Smearing bounds for a quantum plasma of three species

Point charges Z fill space on a rigid background of charge density −3/(4πr_s³), with Coulomb forces, in Hartree units. We bound the ground-state energy per particle, ε, at r_s = 0.015, 0.3, 0.8 and 10.

Species | Fixed share | Z | Mass | Statistics
A | 0.2 | 1 | 1 | Bose
B | 0.4 | 3 | 3 | Bose
C | 0.4 | 5 | 8 | Fermi, four flavours

Bounds are rounded outwards (lower ones down, upper ones up) unless marked ≈, and each species' trial energy is rounded up. Gaps come from the printed numbers.

Following Lieb and Narnhofer, smear each charge over a radius R, with a share Q(y) of it within yR. By Newton's theorem that lowers the repulsion, and with the self-energies Z²α/R added the electrostatic energy is positive. Here α = (1 + ∫₀¹Q²/y² dy)/2. The background costs ZβR²/(2r_s³) more, with β = ∫₀¹y² dQ. The best R = r_s∛(Zα/β) bounds the potential energy by −cZ^(5/3)/r_s, where c = (3/2)∛(α²β).

(a) The density ∝ (1 + 4y²)(1 − y³)/y has Q = (35/51)y² + (70/51)y⁴ − (14/51)y⁵ − (40/51)y⁷, so Q²/y² = (1225/2601)y² + (4900/2601)y⁴ − (980/2601)y⁵ + (4900/2601)y⁶ − (280/153)y⁷ + (196/2601)y⁸ − (5600/2601)y⁹ + (1120/2601)y¹⁰ + (1600/2601)y¹². Then 2α = 1 + 1225/7803 + 980/2601 − 490/7803 + 700/2601 − 35/153 + 196/23409 − 560/2601 + 1120/28611 + 1600/33813 = 4655945/3347487, and β = 35/102 + 140/153 − 10/51 − 280/459 = 415/918. So ∛(α/β) = 1.154 and c ≤ 0.9037.

(b) The density ∝ y²(1 − y)² has Q = 21y⁵ − 35y⁶ + 15y⁷, so Q²/y² = 441y⁸ − 1470y⁹ + 1855y¹⁰ − 1050y¹¹ + 225y¹². Then 2α = 1 + 49 − 147 + 1855/11 − 175/2 + 225/13 = 413/286, and β = 15 − 105/4 + 35/3 = 5/12. So ∛(α/β) = 1.201 and c ≤ 0.9017.

(c) The density ∝ y(1 − y⁵) has Q = (9/5)y⁴ − (4/5)y⁹, so Q²/y² = (81/25)y⁶ − (72/25)y¹¹ + (16/25)y¹⁶. Then 2α = 1 + 81/175 − 6/25 + 16/425 = 150/119, and β = 6/5 − 36/55 = 6/11. So ∛(α/β) = 1.049 and c ≤ 0.9010.

The uniform ball has α = β = 3/5 and c = 9/10, the best of these. Here ⟨Z^(5/3)⟩ = 0.2 + 0.4 × 6.2403 + 0.4 × 14.620 = 8.5441, which one radius for all would raise to ∛(⟨Z²⟩²⟨Z⟩) = ∛(13.8² × 3.4) = 8.6513. Ideal Fermi seas bound the kinetic energy by (0.4 × 0.020891)/r_s² ≈ 0.0083564/r_s². From above, fermions take the best of a Fermi sea, a polarized one and a polarized determinant of Gaussians on a bcc lattice while bosons take a Bogoliubov state or a bcc crystal of Gaussians. The species are either mixed but independent, or apart in neutral domains, and the table has each one's energy per particle.

r_s | 0.015 | 0.3 | 0.8 | 10
ε ≥, uniform balls of one radius | −482.0 | −25.87 | −9.720 | −0.7786
ε ≥, (a) | −477.7 | −25.65 | −9.639 | −0.7721
ε ≥, (b) | −476.5 | −25.59 | −9.618 | −0.7704
ε ≥, (c) | −476.1 | −25.57 | −9.610 | −0.7698
ε ≥, uniform balls with R ∝ ∛Z | −475.6 | −25.54 | −9.600 | −0.7689
A mixed | −4.3 (Bogoliubov) | −0.36 (Bogoliubov) | −0.153 (Bogoliubov) | −0.0233 (crystal)
B mixed | −84.4 (Bogoliubov) | −7.76 (crystal) | −3.693 (crystal) | −0.3668 (crystal)
C mixed | −237.4 (polarized) | −31.04 (crystal) | −12.445 (crystal) | −1.0668 (crystal)
ε ≤, mixed | −129.5 | −15.59 | −6.485 | −0.5781
A apart | −8.1 (Bogoliubov) | −0.82 (Bogoliubov) | −0.357 (Bogoliubov) | −0.0426 (crystal)
B apart | −114.2 (Bogoliubov) | −9.56 (crystal) | −4.891 (crystal) | −0.5116 (crystal)
C apart | −229.3 (polarized) | −36.43 (crystal) | −14.713 (crystal) | −1.2709 (crystal)
ε ≤, apart | −139.0 | −18.56 | −7.913 | −0.7215
best gap/(0.9⟨Z^(5/3)⟩/r_s) | 66% | 27% | 18% | 6.2%